Weighted Anderson clusters for a spin-(½, ½, 1, ½) Heisenberg strip with four sites, one triangle, one square and one pendant spin per cell

Each cell n ∈ ℤ has spins aₙ, bₙ, cₙ and dₙ of lengths ½, ½, 1 and ½ (ħ = 1), and

H = Σₙ [aₙ·bₙ + aₙ·dₙ + dₙ·aₙ₊₁ + aₙ·aₙ₊₁ + bₙ·cₙ + bₙ·bₙ₊₁].

Bound the ground-state energy per cell, e, by sharing each coupling among its copies in a finite cluster, equally and then optimally.

Gaps come from the printed, rounded bounds.

If the translates of K add up to H, then e is at least K's lowest level. All bounds are verified and rounded outwards. On the consecutive sites a₁, b₁, c₁, d₁, a₂, b₂ (written a₁…b₂), equal shares give

K = (1/2) (a₁·b₁ + a₂·b₂) + a₁·d₁ + d₁·a₂ + a₁·a₂ + b₁·c₁ + b₁·b₂.

The sectors of K begin at −2.306 for total spin ½ (9 multiplets), −2.156 for 3/2 (10), −0.552 for 5/2 (5) and 1.75 for 7/2 (1). So e ≥ −2.306.

The lowest multiplet has ⟨a₁·b₁⟩ = −0.13 and ⟨a₂·b₂⟩ = −0.61. To first order, moving part of a positive coupling to a copy with a higher mean raises the level. Optimizing and rounding gives

K = 0.8 a₁·b₁ + 0.2 a₂·b₂ + a₁·d₁ + d₁·a₂ + a₁·a₂ + b₁·c₁ + b₁·b₂.

The sectors of K begin at −2.193 for total spin ½, −2.190 for 3/2, −0.736 for 5/2 and 1.75 for 7/2. So e ≥ −2.193. This cluster's −2.192 in the table below uses the shares before rounding.

Matrix-product states of bond dimension χ give e ≤ −1.880 (χ = 2), −1.961 (χ = 4), −1.988 (χ = 8), −1.996 (χ = 16), −2.000 (χ = 32) and −2.001 (χ = 48). For 11 of the 19 clusters tried, picked by their results, the table has the lower bound with equal shares, that level's total spin, and the bound with optimized shares. A gap is the distance to −2.001 as a fraction of |e| ≈ 2.001.

cluster | spins | states | equal shares | total spin | gap | optimized | gap | time
a₁…b₂ | 6 | 96 | −2.306 | ½ | 15% | −2.192 | 9.5% | 0.02 s
a₁…c₂ | 7 | 288 | −2.161 | ½ | 8.0% | −2.161 | 8.0% | 0.02 s
a₁…d₂ | 8 | 576 | −2.356 | 1 | 18% | −2.160 | 7.9% | 0.1 s
b₁…b₃ | 9 | 1152 | −2.460 | ½ | 23% | −2.127 | 6.3% | 0.1 s
a₁…b₃ | 10 | 2304 | −2.197 | 0 | 9.8% | −2.095 | 4.7% | 0.3 s
d₁…a₄ | 10 | 2304 | −2.234 | 0 | 12% | −2.135 | 6.7% | 0.2 s
b₁…c₃ | 10 | 3456 | −2.329 | 3/2 | 16% | −2.104 | 5.1% | 0.4 s
c₁…d₃ | 10 | 3456 | −2.393 | degenerate | 20% | −2.160 | 7.9% | 0.2 s
a₁…c₃ | 11 | 6912 | −2.097 | 0 | 4.8% | −2.068 | 3.3% | 0.3 s
a₁…d₃ | 12 | 13824 | −2.203 | ½ | 10% | −2.067 | 3.3% | 1 s
d₁…c₄ | 12 | 13824 | −2.203 | ½ | 10% | −2.067 | 3.3% | 1 s

So −2.067 ≤ e ≤ −2.001. The lower bound comes from the row a₁…d₃, by a separate certificate that is not printed. The cluster c₁…d₃, which cuts a₁·d₁, a₁·a₂, b₁·c₁, b₁·b₂ on the left and d₃·a₄, a₃·a₄, b₃·b₄ on the right, leaves an optimized gap of 0.159, which is 1.7 times the 0.094 of a₁…b₃, which cuts d₀·a₁, a₀·a₁, b₀·b₁ on the left and a₃·d₃, a₃·a₄, b₃·c₃, b₃·b₄ on the right.

On d₁…c₄, the rounded shares below, listed from left to right, prove e ≥ −2.068. This cluster's −2.067 in the table above uses the shares before rounding. At the optimum, some state of the lowest level gives all copies of a term one mean. The means are uncertified.

term | copies' means at equal shares | new shares | common mean at the optimum | trial state
aₙ·bₙ | −0.22, −0.20, −0.35 | 0.19, 0.64, 0.17 | −0.256 | −0.238
aₙ·dₙ | −0.54, −0.55 | 0.48, 0.52 | −0.319 | −0.593
dₙ·aₙ₊₁ | −0.37, 0.11, 0.23 | 0.03, 0.52, 0.45 | −0.282 | −0.044
aₙ·aₙ₊₁ | −0.17, −0.37 | 0.52, 0.48 | −0.116 | −0.055
bₙ·cₙ | −0.87, −0.80, −0.80 | 0.18, 0.64, 0.18 | −0.837 | −0.868
bₙ·bₙ₊₁ | −0.28, −0.30 | 0.5, 0.5 | −0.257 | −0.204

With coupling J on bₙ·bₙ₊₁, the cluster a₁…b₂ has these rounded best shares. The upper bounds use χ ≤ 16.

J | equal-share bound | shares of aₙ·bₙ | e ≥ | e ≤
0.25 | −2.165 | 0.85, 0.15 | −1.987 | −1.891
0.5 | −2.192 | 0.8, 0.2 | −2.042 | −1.915
1.5 | −2.496 | 0.8, 0.2 | −2.413 | −2.114
2 | −2.741 | 0.8, 0.2 | −2.680 | −2.260